Covering a molecule with small reduced density matrices: one C≡C bond and one Li–C σ bond of lithium acetylide with its C2–C3 bond stretched to 1.95 Å

Lithium acetylide (C₂HLi, SMILES [Li]C#C, with its heavy atoms numbered from the left), with its C2–C3 bond stretched from 1.21 to 1.95 Å. It lies along z. Bond lengths in Å: Li–C2 1.84. We keep 8 electrons in 8 localized RHF/cc-pVDZ orbitals, and freeze the other 8. Filled in the mean field: 1 = σ(Li–C2), 2 = σ(C2–C3), 3 = πx(C2–C3), 4 = πy(C2–C3). Empty: 5 = πx*(C2–C3), 6 = πy*(C2–C3), 7 = σ*(Li–C2), 8 = σ*(C2–C3).

H = Σ h_pq E_pq + ½ Σ (pq|rs)(E_pq E_rs − δ_qr E_ps), where E_pq = a_p†a_q + b_p†b_q, and a and b annihilate up and down electrons. Our bounds are for this finite model, defined by these rounded integrals, with h_pq = h_qp, (pq|rs) = (qp|rs) = (rs|pq) and all others zero. Repulsion integrals under 12 were replaced by their mean field. All energies are in millihartree.
h11 = −3224, h22 = −3266, h33 = −2661, h44 = −2661, h55 = −2759, h66 = −2759, h77 = −1653, h88 = −3039, h12 = −157, h17 = 354, h18 = −145, h28 = −95, h35 = −206, h46 = −206, h78 = 20
(11|11) = 588, (11|22) = 318, (11|33) = 368, (11|44) = 368, (11|55) = 381, (11|66) = 381, (11|77) = 305, (11|88) = 482, (22|22) = 572, (22|33) = 386, (22|44) = 386, (22|55) = 440, (22|66) = 440, (22|77) = 204, (22|88) = 496, (33|33) = 356, (33|44) = 331, (33|55) = 388, (33|66) = 361, (33|77) = 226, (33|88) = 406, (44|44) = 356, (44|55) = 361, (44|66) = 388, (44|77) = 226, (44|88) = 406, (55|55) = 451, (55|66) = 415, (55|77) = 224, (55|88) = 448, (66|66) = 451, (66|77) = 224, (66|88) = 448, (77|77) = 223, (77|88) = 259, (88|88) = 594
(12|12) = 15, (13|13) = 49, (14|14) = 49, (15|15) = 51, (16|16) = 51, (17|17) = 42, (18|18) = 67, (23|23) = 42, (24|24) = 42, (25|25) = 40, (26|26) = 40, (28|28) = 120, (34|34) = 13, (35|35) = 144, (36|36) = 12, (38|38) = 20, (45|45) = 12, (46|46) = 144, (48|48) = 20, (56|56) = 18, (58|58) = 30, (68|68) = 30
(11|12) = −12, (11|17) = −100, (11|18) = −49, (11|28) = 103, (11|35) = 151, (11|46) = 151, (11|78) = 19, (22|12) = 24, (22|17) = −36, (22|18) = 56, (22|28) = −82, (22|35) = −65, (22|46) = −65, (33|12) = 12, (33|17) = −46, (33|18) = 21, (33|35) = 19, (33|46) = 16, (44|12) = 12, (44|17) = −46, (44|18) = 21, (44|35) = 16, (44|46) = 19, (55|17) = −56, (55|18) = 24, (55|28) = −22, (55|35) = −13, (66|17) = −56, (66|18) = 24, (66|28) = −22, (66|46) = −13, (77|17) = −22, (77|18) = −21, (77|28) = 36, (77|35) = 56, (77|46) = 56, (88|12) = 26, (88|17) = −83, (88|18) = 41, (88|28) = 45, (88|35) = 59, (88|46) = 59
(12|18) = 30, (13|15) = 50, (13|23) = 12, (13|58) = 12, (14|16) = 50, (14|24) = 12, (14|68) = 12, (15|23) = 13, (15|57) = −13, (15|58) = 13, (16|24) = 13, (16|67) = −13, (16|68) = 13, (17|28) = −27, (17|35) = −36, (17|46) = −36, (18|35) = −14, (18|46) = −14, (18|78) = −15, (23|25) = −31, (23|58) = 30, (24|26) = −31, (24|68) = 30, (25|38) = 20, (25|58) = −16, (26|48) = 20, (26|68) = −16, (28|35) = 102, (28|46) = 102, (34|56) = 14, (35|46) = 120, (36|45) = 12

We want to raise a lower bound on the energy E of the lowest singlet by treating small clusters of orbitals exactly. Which clusters should they be, and how much does it matter that they agree where they overlap? The variational 2-RDM (two-electron reduced density matrix) lower bound, or bootstrap, is a semidefinite program. Its unknowns are the one- and two-body moments (expectation values), and it minimizes ⟨H⟩ under conditions that the true state meets. The moments that it finds, the minimizer, need not be those of any state. They can be taken real, and averaged over spin rotations and the changes of orbitals' signs that leave H unchanged. We start with the sum rules ⟨N⟩ = 8, ⟨E_pq N⟩ = 8⟨E_pq⟩ and ⟨S²⟩ = 0, and with ⟨O†O⟩ ≥ 0 for every O that removes two electrons (the P condition), adds two (Q) or moves one (G). At each step we try several further conditions, and keep the cheapest that gains at least half as much as the best.

For orbital 1, say, α1 = a1†a1, β1 = b1†b1, α1′ = 1 − α1, n1 = E11, m1 = 2 − n1, S1 is its spin, and z1 projects on zero occupation. A configuration lists the number of electrons in each orbital. The upper bound comes from a trial state, here the lowest singlet eigenvector, at −13741.285. Its main configurations, with their weights rounded down, are 22220000 73.6%, 22022000 5.9%, 22200200 5.9%, 22111100 4.9%, 21121001 1.8%, 21210101 1.8%. Numbers are computed in floating point unless they are called proved. Proved bounds are rounded outwards. Unproved energies and gains can be off by 1 in their last digit, as we round them so that they add up. Working uses the printed numbers, an expectation value given without working uses the unrounded moments, and a 0 may be a small number rounded.

Step 1. P, Q and G give −13762.570, which leaves a gap of 21.285. We show a few of the moments, rounded, in units of 10⁻⁴. We mostly pick ones that differ a lot from the trial state's, or that a test below depends on.
moment | meaning | trial state | minimizer
z1 | σ(Li–C2) empty | 48 | 137
m2n8 | holes in σ(C2–C3) times electrons in σ*(C2–C3) | 969 | 1251
S3·S5 | spin correlation of πx(C2–C3) and πx*(C2–C3) | −133 | −282
S4·S6 | spin correlation of πy(C2–C3) and πy*(C2–C3) | −133 | −282
E81² | a pair from σ(Li–C2) to σ*(C2–C3) | −759 | −1371
E61E14 | electrons from σ(Li–C2) to πy*(C2–C3) and from πy(C2–C3) to σ(Li–C2) | 2 | −65
E63E54 | electrons from πx(C2–C3) to πy*(C2–C3) and from πy(C2–C3) to πx*(C2–C3) | −1837 | −126
Against the trial state, the minimizer changes the terms of H that move no electrons by +20.21. Among the others, it saves most on moving two electrons from πx(C2–C3) and πy(C2–C3) to πx*(C2–C3) and πy*(C2–C3) (−35.77).
With K = n5 + n6 + n7 + n8 electrons excited, ⟨K(K − 1)⟩/⟨K⟩ would be 1 for double excitations alone. It is 1.40 in the trial state and 1.66 in the minimizer, whose excitations come in larger bunches.

Erdahl's T1 condition is ⟨O†O + OO†⟩ ≥ 0 for any sum O of products of three annihilators. The three-body terms cancel. T2 is like T1, but for products of a creator followed by two annihilators. The negative eigenvalues of the whole T1 matrix, over spin orbitals, add up to −7520 in those units, with most weight on products of the orbitals 356 (5%), 456 (5%), 256 (5%) and 258 (5%). Those of T2 add up to −35420, led by 3†26 (2%), 4†25 (2%), 3†28 (2%) and 4†28 (2%).

To find the numbered tests, we scan thousands of simple inequalities at the minimizer, and pick a few that it breaks, favouring short ones with a large estimated gain.

(1) This tests the amplitude for moving an electron from πy(C2–C3) to πy*(C2–C3) with the T2 operators u = b1†a1b4, v = b1†a1b6 and w = b1†b4a7, writing (u,v) for ⟨u†v + vu†⟩.
(u,u) = ⟨α1β1′β4 + α1′β1β4′⟩ = ⟨β1′ − α1′β1′ + α1′β4′ − β1′β4′⟩ = 153 − 137 + 66 − 76 = 6
(v,v) = ⟨α1β1′β6 + α1′β1β6′⟩ = ⟨α1′ − α1′β1′ − α1′β6 + β1′β6⟩ = 153 − 137 − 71 + 77 = 22
(w,w) = ⟨β1′β4α7 + β1β4′α7′⟩ = ⟨β4′ − β1′β4′ + β1′α7 − β4′α7⟩ = 1223 − 76 + 90 − 80 = 1157
(u,v) = ⟨−b6†b4α1′ + b6†b4β1′⟩ = −17 + (−8) = −25
(u,w) = ⟨−a7†a1β1′ + a7†a1β4′⟩ = −(−14) + 79 = 93
(v,w) = ⟨−a7†b4†b6a1⟩ = 118
For O = 7u + 6v − w, (O,O) = 49(6) + 36(22) + 1157 + 84(−25) − 14(93) − 12(118) = −2575, which is impossible. The trial state gives 1879.

(2) This tests the amplitude for moving a pair from σ(Li–C2) to σ*(C2–C3) with the T1 operators u = a2a8b8, v = a2a6b6 and w = a1b1a2.
(u,u) = ⟨α2α8β8 + α2′α8′β8′⟩ = ⟨α2′ − α2′α8 − α2′β8 + α8β8⟩ = 446 − 379 − 247 + 203 = 23
(v,v) = ⟨α2α6β6 + α2′α6′β6′⟩ = ⟨α2′ − α2′α6 − α2′β6 + α6β6⟩ = 446 − 148 − 222 + 798 = 874
(w,w) = ⟨α1β1α2 + α1′β1′α2′⟩ = ⟨1 − α1′ − β1′ − α2′ + α1′β1′ + α1′α2′ + β1′α2′⟩ = 10000 − 153 − 153 − 446 + 137 + 61 + 75 = 9521
(u,v) = ⟨a8†b8†b6a6⟩ = 177
(u,w) = ⟨a8†b8†b1a1⟩ = −685
(v,w) = ⟨a6†b6†b1a1⟩ = −449
For O = 15u − 2v + w, (O,O) = 225(23) + 4(874) + 9521 − 60(177) + 30(−685) − 4(−449) = −11182, which is impossible. The trial state gives 8173.

We can ask that a few orbitals have a positive reduced density matrix, with only the electron numbers and spins that the other orbitals can complete. Its higher moments are new unknowns, shared with any other condition on those orbitals.
A condition's cost is its number of Lagrange multipliers: one for an equation or inequality, and r(r + 1)/2 for each spin block with r rows, which makes 6304 for P, Q and G. Its least eigenvalue is that of its matrix at the current minimizer, in the moments' units, with a row for each distinct product of operators. Its gain is the rise in the bound when we add it and solve again. A density matrix has a row for each allowed state. Higher moments are chosen to make the least eigenvalue as large as possible, even where kept conditions share them.
We rank the small sets of orbitals by an estimate of their gain, and try the leading ones and a few others. Once we have kept two sets of four orbitals, we rank only sets of three, and try a set of four only if a test points to it or it was a runner-up in the last step.
condition | cost | least eigenvalue | gain
density matrix of {1,2,8} | 105 | −3.5 | 0.868
density matrix of {1,4,6} | 105 | −4.3 | 0.266
density matrix of {1,7,8} | 105 | −3.1 | 0.603
density matrix of {3,4,7} | 105 | 1.1 | 0.000
density matrix of {1,2,6,8} | 945 | −1.3 | 1.353
density matrix of {1,2,7,8} | 945 | −2.0 | 3.469
density matrix of {1,4,6,7} | 945 | −1.6 | 1.379
density matrix of {2,3,4,8} | 945 | −2.0 | 1.936
We keep the density matrix of {1,2,7,8}, and the gap falls to 17.816.

T2′ extends T2 by letting each of its two squares add its own single annihilators, on any of the same orbitals, to O. Braces limit O to some orbitals. Doublet or quartet limits O to that spin. An independent density matrix keeps its higher moments to itself, which matters only if it has two or more orbitals in common with another. Occupation probabilities are only the diagonal of a density matrix: each pattern of up and down electrons on the orbitals gets a nonnegative probability. Three-positivity is ⟨O†O⟩ ≥ 0 for every O with terms of degree one and three, with the three-body moments as new unknowns.
How much of that density matrix was needed? Each of these follows from it, and is tried in its place.
condition | cost | least eigenvalue | gain | part of its gain
occupation probabilities of {1,2,7,8} | 136 | −0.12 | 0.022 | 1%
T1 on {1,2,7,8} | 220 | −58 | 0.881 | 25%
quartet T2 on {1,2,7,8} | 300 | −40 | 0.820 | 24%
density matrices of {1,2,7}, {1,2,8}, {1,7,8} and {2,7,8} | 420 | −6.1 | 1.853 | 53%
independent density matrices of {1,2,7}, {1,2,8}, {1,7,8} and {2,7,8} | 420 | – | 1.684 | 49%
T2′ on {1,2,7,8} | 2928 | −99 | 2.618 | 75%
T1 on {1,2,7,8} plus T2′ on {1,2,7,8} | 3148 | – | 2.680 | 77%
three-positivity on {1,2,7,8} | 5732 | −77 | 3.150 | 91%

Step 2.
moment | meaning | trial state | minimizer
m2n8 | holes in σ(C2–C3) times electrons in σ*(C2–C3) | 969 | 1208
S3·S5 | spin correlation of πx(C2–C3) and πx*(C2–C3) | −133 | −314
S4·S6 | spin correlation of πy(C2–C3) and πy*(C2–C3) | −133 | −314
E23E85 | electrons from πx(C2–C3) to σ(C2–C3) and from πx*(C2–C3) to σ*(C2–C3) | −146 | −338
E53E64 | electrons from πx(C2–C3) to πx*(C2–C3) and from πy(C2–C3) to πy*(C2–C3) | −2776 | −4527

(3) This tests the amplitude for moving two electrons from πx(C2–C3) and πx*(C2–C3) to σ(C2–C3) and σ*(C2–C3) with the T1 operators u = a2b5a8 and v = a3a5b5.
(u,u) = ⟨α2β5α8 + α2′β5′α8′⟩ = ⟨α2′ − α2′β5 − α2′α8 + β5α8⟩ = 446 − 212 − 371 + 186 = 49
(v,v) = ⟨α3α5β5 + α3′α5′β5′⟩ = ⟨α3′ − α3′α5 − α3′β5 + α5β5⟩ = 1209 − 1100 − 891 + 806 = 24
(u,v) = ⟨−a2†a8†a5a3⟩ = 65
For O = u − v, (O,O) = 49 + 24 − 2(65) = −57, which is impossible. The trial state gives 99.

condition | cost | least eigenvalue | gain if independent | gain
density matrix of {2,5,6} | 105 | −7.5 | – | 0.632
density matrix of {3,5,6} | 105 | −9.3 | – | 0.106
density matrix of {4,5,6} | 105 | −9.3 | – | 0.106
density matrix of {2,3,4,8} | 945 | −1.6 | 1.909 | 1.974
density matrix of {2,3,5,8} | 945 | −2.2 | 1.789 | 1.904
density matrix of {2,4,6,8} | 945 | −2.2 | 1.789 | 1.904
density matrix of {3,4,5,6} | 945 | −7.8 | – | 1.397
We keep the density matrix of {2,3,4,8}, and the gap falls to 15.842.

Step 3.
moment | meaning | trial state | minimizer
S3·S5 | spin correlation of πx(C2–C3) and πx*(C2–C3) | −133 | −372
S4·S6 | spin correlation of πy(C2–C3) and πy*(C2–C3) | −133 | −372
E64n6 | an electron from πy(C2–C3) to πy*(C2–C3), times electrons in πy*(C2–C3) | 226 | 447
E63E54 | electrons from πx(C2–C3) to πy*(C2–C3) and from πy(C2–C3) to πx*(C2–C3) | −1837 | 489
E64E35 | electrons from πy(C2–C3) to πy*(C2–C3) and from πx*(C2–C3) to πx(C2–C3) | 1601 | 2584

The negative eigenvalues of T1 add up to −5001, led by 356 (8%), 456 (8%), 345 (6%) and 346 (6%). Those of T2 add up to −25128, led by 3†46 (2%), 4†35 (2%), 5†35 (2%) and 6†46 (2%).

(4) This tests the amplitude for moving two electrons from πy(C2–C3) and πx*(C2–C3) to πx(C2–C3) and πy*(C2–C3) with the T2 operators u = b3†b4a6, v = b5†b4a6 and w = b5†a6b6.
(u,u) = ⟨β3′β4α6 + β3β4′α6′⟩ = ⟨β4′ − β3′β4′ + β3′α6 − β4′α6⟩ = 1193 − 175 + 339 − 864 = 493
(v,v) = ⟨β4β5′α6 + β4′β5α6′⟩ = ⟨α6 + β4′β5 − β4′α6 − β5α6⟩ = 1207 + 200 − 864 − 384 = 159
(w,w) = ⟨β5′α6β6 + β5α6′β6′⟩ = ⟨β5 − β5α6 − β5β6 + α6β6⟩ = 1207 − 384 − 129 + 795 = 1489
(u,v) = ⟨b5†b3β4′ − b5†b3α6⟩ = −37 − (−54) = 17
(u,w) = ⟨−b3†b6†b5b4⟩ = 861
(v,w) = ⟨b6†b4β5 − b6†b4α6⟩ = −43 − 223 = −266
For O = 3u − 2v − 2w, (O,O) = 9(493) + 4(159) + 4(1489) − 12(17) − 12(861) + 8(−266) = −1635, which is impossible. The trial state gives 1094.

condition | cost | least eigenvalue | gain if independent | gain
density matrix of {3,4,5} | 105 | −12 | 0.170 | 0.178
density matrix of {3,4,6} | 105 | −12 | 0.170 | 0.178
density matrix of {3,5,6} | 105 | −11 | – | 0.133
density matrix of {3,6,8} | 105 | −5.9 | 0.035 | 0.038
density matrix of {2,3,5,8} | 945 | −1.9 | 1.196 | 1.526
density matrix of {2,4,6,8} | 945 | −1.9 | 1.196 | 1.526
density matrix of {3,4,5,6} | 945 | −8.0 | 1.929 | 1.995
The last addition has raised the gain of the density matrix of {3,4,5,6} from 1.397 to 1.995. We keep the density matrix of {3,4,5,6}, and the gap falls to 13.847.

Step 4. The unit is now 10⁻³.
moment | meaning | trial state | minimizer
S3·S5 | spin correlation of πx(C2–C3) and πx*(C2–C3) | −13 | −29
S3·S6 | spin correlation of πx(C2–C3) and πy*(C2–C3) | 3 | 13
S4·S6 | spin correlation of πy(C2–C3) and πy*(C2–C3) | −13 | −29
E63E54 | electrons from πx(C2–C3) to πy*(C2–C3) and from πy(C2–C3) to πx*(C2–C3) | −184 | −53
E82E53 | electrons from σ(C2–C3) to σ*(C2–C3) and from πx(C2–C3) to πx*(C2–C3) | −209 | −236
Against the trial state, the minimizer changes the terms of H that move no electrons by +17.80. Among the others, it saves most on moving two electrons from πx(C2–C3) and πy(C2–C3) to πx*(C2–C3) and πy*(C2–C3) (−26.01).

condition | cost | least eigenvalue | gain if independent | gain
density matrix of {1,3,5} | 105 | −0.25 | 0.080 | 0.083
density matrix of {1,4,6} | 105 | −0.25 | 0.080 | 0.083
density matrix of {1,6,7} | 105 | −0.08 | 0.010 | 0.013
density matrix of {2,4,6} | 105 | −0.06 | 0.005 | 0.018
density matrix of {2,3,5,8} | 945 | −0.15 | 0.900 | 1.191
density matrix of {2,4,6,8} | 945 | −0.15 | 0.900 | 1.191
We keep the density matrix of {2,3,5,8}, and the gap falls to 12.656.

In one more step we solve with 5 conditions, but the one that we would keep narrows the gap by only 2%. We stop without it.

These four additions cost 3780. Leaving out each addition in turn would lose 3.846, 2.058, 1.660 and 1.191. For comparison, P, Q and G would leave 12.973 with all of T1 at a cost of 15792, or 4.021 with all of T2′ at a cost of 164856.

For the conditions that we kept, the Lagrange multipliers write H as a constant plus terms with nonnegative expectation values (a sum-of-squares certificate, too long to print). Rounding them and the trial state, checking in exact arithmetic and rounding the result outwards proves −13753.942 ≤ E ≤ −13741.284.
Evaluating the certificate in the trial state shows where the remaining gap is, rounded so as to add up: 0.625 in P, 2.115 in Q, 6.696 in G, 0.496 in the density matrix of {1,2,7,8}, 0.719 in the density matrix of {2,3,4,8}, 1.461 in the density matrix of {3,4,5,6} and 0.544 in the density matrix of {2,3,5,8}.